A moment bootstrap for the spinless t–V model on a chain with 8-rings and six sites per cell at n = 1/3

Spinless fermions move on an infinite one-dimensional lattice with sites A, B, C, D, E and F in each cell. Each cell's bonds, with the far end's cell offset in brackets, are of four types:
  α: A–D
  β: A–E, D–F
  γ: B–E, C–F
  δ: E–F(1), F–E(1)
Coordination numbers are 2 for A and D, 1 for B and C, and 4 for E and F.

  H = Σ_bonds [−t T_ij + V n_i n_j],

with T_ij = c†_i c_j + h.c. and n_i = c†_i c_i. Here t = 1 and V = 3. There are n = 1/3 fermions per site, or 2 per cell, and e is the ground-state energy per site. Which families of operators raise the lower bound on e most?

Bounds on e are rounded outwards (lower ones down, upper ones up). Gaps and percentages come from the rounded bounds.

For any operators O_a, the matrix ⟨O_a† O_b⟩ is positive semidefinite. The expectation values (moments) of a ground state averaged over the symmetries of H obey this. So the least energy of all symmetric moments that do, and that have the given density, is a lower bound, which a sum of squares certifies. Sites are named by position, so B1 is site B of cell 1. The equations of motion
  [c(A0), H] = −[c(D0) + c(E0)] + 3 [n(D0) + n(E0)] c(A0),
  [c(B0), H] = −c(E0) + 3 n(E0) c(B0),
  [c(E1), H] = −[c(F0) + c(A1) + c(B1) + c(F2)] + 3 [n(F0) + n(A1) + n(B1) + n(F2)] c(E1)
suggest which O to try.

Positive density matrices on single bonds, kept throughout, give e ≥ −0.9141. At that optimum the amplitudes g = ⟨c†_i c_j⟩ around site E have Σg² = 0.442² + 0.234² + 2 × 0.500² ≈ 0.750, above Pauli's limit ⟨n⟩(1 − ⟨n⟩) = 0.500 × 0.500 ≈ 0.250. Operators are taken from windows: those of radius 0 to 5, counted in bonds, around the sites A0 D0 hold 2, 4, 10, 22, 34 and 46 sites. Taking as O every c_i and c†_i in the largest window gives −0.5687. With windows of radius 0, 1, 2, 3 and 5 this bound is −0.9141, −0.8530, −0.6076, −0.5727 and −0.5687.

Upper bounds come from trial states. Uncorrelated sites, filled at random, have energy 7/18. A Hartree–Fock state in a doubled cell (densities that differ by up to 0.69 on equivalent sites) gives e ≤ −0.3904. Matrix-product states of bond dimension 16, 40 and 100 give e ≤ −0.4201, −0.4220 and −0.4221. A gap is the distance from a lower bound to −0.4221, relative to the energy 7/18 + 0.4221 ≈ 0.8110 gained over the uncorrelated sites.

Each round now tries every remaining family and keeps the best. One-site operators fill the window of radius 4, and the others that of radius 3, which has 23 bonds. Here a pair i, j is a bond; l is two bonds from i; ñ_i = n_i − ½. Adjoints are included. The 6-site ρ is the density matrix of the sites A0 B0 D0 E0 F0 E1. A ground state also has ⟨[H, O]⟩ = 0, which is tried for number-conserving O of low degree whose equation needs no new moments. Trials above a size limit were skipped. Each entry is the rise of the rounded lower bound, in percent of the distance 0.1466 from −0.5687 to the upper bound, and 0 stands for anything under 0.05.
family | new moments at first | round 1 | round 2 | round 3 | round 4
{n_i, c†_i c_j} | 233 | 13.5 | 6.4 | 4.5 | kept
c_i c_j | 46 | 0 | 0 | 0 | 0
ñ_i c_j | 361 | 67.7 | kept | kept | kept
c†_i c_l | 266 | 0 | 0 | 0 | not tried
ñ_i c_l | 872 | 0 | not tried | not tried | not tried
6-site ρ | 456 | 17.7 | 8.5 | kept | kept
⟨[H, O]⟩ = 0 | 0 | no equations | 2.7 | 1.9 | 1.4
Once ñ_i c_j is in, the gain from ⟨[H, O]⟩ = 0 grows from 0% to 2.7%.

In the ladder each row adds to those above it. The last columns are some uncertified means at one optimum. Sums and limits use their unrounded values.
added | moments | largest matrix | seconds for this solve alone | lower bound | gap | T_ij on α | T_ij on β | T_ij on γ | T_ij on δ | n_i n_j on δ | Σg² | Pauli's limit
bonds only | 11 | 2 | <0.1 | −0.9141 | 61% | 0.780 | 0.883 | 0.469 | 1.000 | 0.000 | 0.750 | 0.250
c_i | 96 | 46 | <0.1 | −0.5687 | 18% | 0.611 | 0.507 | 0.511 | 0.383 | 0.000 | 0.203 | 0.247
ñ_i c_j | 457 | 92 | 0.6 | −0.4694 | 5.8% | 0.639 | 0.425 | 0.526 | 0.231 | 0.014 | 0.141 | 0.211
6-site ρ | 853 | 92 | 1 | −0.4570 | 4.3% | 0.589 | 0.439 | 0.523 | 0.225 | 0.017 | 0.142 | 0.210
{n_i, c†_i c_j} | 1038 | 92 | 2 | −0.4504 | 3.5% | 0.607 | 0.427 | 0.506 | 0.234 | 0.019 | 0.137 | 0.207
⟨[H, O]⟩ = 0 | 1038 | 92 | 2 | −0.4484 | 3.2% | 0.598 | 0.429 | 0.518 | 0.233 | 0.022 | 0.140 | 0.210

From the bound −0.4484 after round 4, leaving out c_i costs 0.0716; ñ_i c_j costs 0.0535; 6-site ρ costs 0.0081; {n_i, c†_i c_j} costs 0.0058; ⟨[H, O]⟩ = 0 costs 0.0020.

The gap 0.0263 of the best bound splits among the terms of H by the difference of their uncertified means:
term | coefficient per site | mean in the bound | in the best trial state | part of the gap
T_ij on α bonds | −1/6 | 0.5978 | 0.5403 | 0.010
n_i n_j on α bonds | 0.5 | 0.0091 | 0.0105 | 0.001
T_ij on β bonds | −1/3 | 0.4286 | 0.4478 | −0.006
n_i n_j on β bonds | 1 | 0.0161 | 0.0144 | −0.002
T_ij on γ bonds | −1/3 | 0.5176 | 0.5555 | −0.013
n_i n_j on γ bonds | 1 | 0.0021 | 0.0091 | 0.007
T_ij on δ bonds | −1/3 | 0.2328 | 0.1835 | 0.016
n_i n_j on δ bonds | 1 | 0.0216 | 0.0348 | 0.013

Result: −0.4484 ≤ e ≤ −0.4221, a gap of 3.2%. The best mean-field energy found, −0.3904, is too high by 0.0317 to 0.0580.